The equation of state of the extended Hubbard model on the kagome lattice

Spin-½ electrons move on an infinite two-dimensional lattice with sites A, B and C in each cell. Each cell's bonds, with the far end's cell offset in brackets, are A–B, A–C, B–C, B–A(1,0), C–A(0,1), B–C(1,−1). Each site has four bonds.

  H = Σ_bonds [−t T_ij + V n_i n_j] + Σ_sites U d_i,

with T_ij = Σ_σ (c†_iσ c_jσ + h.c.), n_i = n_i↑ + n_i↓ and d_i = n_i↑ n_i↓. Here t = 1, V = 1 and U = 12. Let e(n) be the ground-state energy per site at n electrons per site. What do bounds on it prove about the chemical potential, the charge gap at n = 2/3 and phase separation?

Bounds are rounded outwards (lower ones down, upper ones up), the lines' intercepts down and trial values Φ up. Percentages come from the printed numbers.

Lower bounds come from Anderson's argument. In a symmetry-averaged state equivalent terms have equal means, so one cell of H − μ Σ n_i has the same mean as any cluster operator h with the same total coefficient for each type of term. That mean is at least the lowest level of h over all particle numbers. All sites are equivalent. The coefficients are optimized on the sites A00 B00 C00 A01, and then on A01 B01 C01 A02 C10 A11 B11 C11, in 12 s a point. Sites are named by position, so B10 is site B of cell (1,0). Upper bounds are from mean-field states or strips in matrix-product states of bond dimension up to 64. The gap between the two is given relative to the energy that the upper bound gains over uncorrelated sites, filled at random so as to minimize just the on-site terms.

At n = 2/3, with sites numbered from 1 as listed, the coefficients on four sites, at μ = 3.76, round to
  h = −0.19 T_12 − 3.06(T_13 + T_23)/2 − 2.75 T_34 + 10.28(d_1 + d_2)/2 + 20.41 d_3 + 5.31 d_4 + 1.38 n_1 n_2 + 4.99(n_1 n_3 + n_2 n_3)/2 − 0.37 n_3 n_4 − 6.91(n_1 + n_2)/2 − 4.65 n_3 + 0.28 n_4.
With 0, 1, 2, … electrons the lowest levels are about 0.00, −7.05, −9.922, −9.927, −8.75, −4.17, 1.56, 11.79, 37.44. The proved minimum gives e ≥ [−9.9271 + 3.76 × 2]/3 ≥ −0.803. A separate certificate, not shown, has less rounded coefficients, and its own minimum over all particle numbers gives −0.801.

The table's other lower bounds, including all those on 8 sites, come from separate certificates that are not shown. Unless stated otherwise, what follows uses the better lower bound in each row. Each certificate holds at every density, as a line of slope μ below e(n).
n | lower bound, 4 sites | lower bound, 8 sites | upper bound | uncorrelated sites | gap | the better bound's line
1/3 | −1.120 | −0.971 | −0.727 | 0.222 | 26% | −0.716 − 0.765n
2/3 | −0.801 | −0.514 | −0.237 | 0.889 | 25% | −2.942 + 3.641n
1 | 1.414 | 1.574 | 1.711 | 2.000 | 47% | −8.75 + 10.324n
4/3 | 6.206 | 6.403 | 6.606 | 7.556 | 21% | −16.363 + 17.074n
5/3 | 12.685 | 12.775 | 12.834 | 13.556 | 8.2% | −21.489 + 20.558n
Exactly, e(0) = 0 and e(2) = 20.

Since e is convex, its slopes on either side of n lie between those of any chords to a lower and a higher density. The best chords give:
  n = 1/3: μ ≥ (−0.971 − 0)/(1/3) ≥ −2.92 and μ ≤ (−0.237 + 0.971)/(1/3) ≤ 2.21
  n = 2/3: μ ≥ (−0.514 + 0.727)/(1/3) ≥ 0.63 and μ ≤ (1.711 + 0.514)/(1/3) ≤ 6.68
  n = 1: μ ≥ (1.574 + 0.237)/(1/3) ≥ 5.43 and μ ≤ (6.606 − 1.574)/(1/3) ≤ 15.10
  n = 4/3: μ ≥ (6.403 − 1.711)/(1/3) ≥ 14.07 and μ ≤ (12.834 − 6.403)/(1/3) ≤ 19.30
  n = 5/3: μ ≥ (12.775 − 6.606)/(1/3) ≥ 18.50 and μ ≤ (20 − 12.775)/(1/3) ≤ 21.68
The charge gap at n = 2/3, the jump of the slope, is at most 6.68 − 0.63 = 6.05. Chords cannot show that it is positive.

If two densities coexist, e is linear between them. That rules out these pairs, and any that enclose them:
  0 and 2/3: mixed with weights 1/2 and 1/2, they have energy at least −0.257, but e(1/3) ≤ −0.727;
  1/3 and 1: mixed with weights 1/2 and 1/2, they have energy at least 0.301, but e(2/3) ≤ −0.237;
  2/3 and 4/3: mixed with weights 1/2 and 1/2, they have energy at least 2.944, but e(1) ≤ 1.711;
  1 and 5/3: mixed with weights 1/2 and 1/2, they have energy at least 7.174, but e(4/3) ≤ 6.606;
  4/3 and 2: mixed with weights 1/2 and 1/2, they have energy at least 13.201, but e(5/3) ≤ 12.834.

At a given μ the density minimizes e − μn. A line a + sn and a trial value Φ of e − μn then require a + (s − μ)n ≤ Φ.
  At μ = 3.5 the state with n = 2/3 reaches −2.570, so n ≥ (−2.570 + 0.716)/(−0.765 − 3.5) ≥ 0.43 and n ≤ (−2.570 + 8.750)/(10.324 − 3.5) ≤ 0.91.
  At μ = 8 the state with n = 1 reaches −6.289, so n ≥ (−6.289 + 2.942)/(3.641 − 8) ≥ 0.76 and n ≤ (−6.289 + 8.750)/(10.324 − 8) ≤ 1.06.
  At μ = 12 the state with n = 1 reaches −10.289, so n ≥ (−10.289 + 8.750)/(10.324 − 12) ≥ 0.91 and n ≤ (−10.289 + 16.363)/(17.074 − 12) ≤ 1.20.
  At μ = 16.5 the state with n = 4/3 reaches −15.394, so n ≥ (−15.394 + 8.750)/(10.324 − 16.5) ≥ 1.07 and n ≤ (−15.394 + 21.489)/(20.558 − 16.5) ≤ 1.51.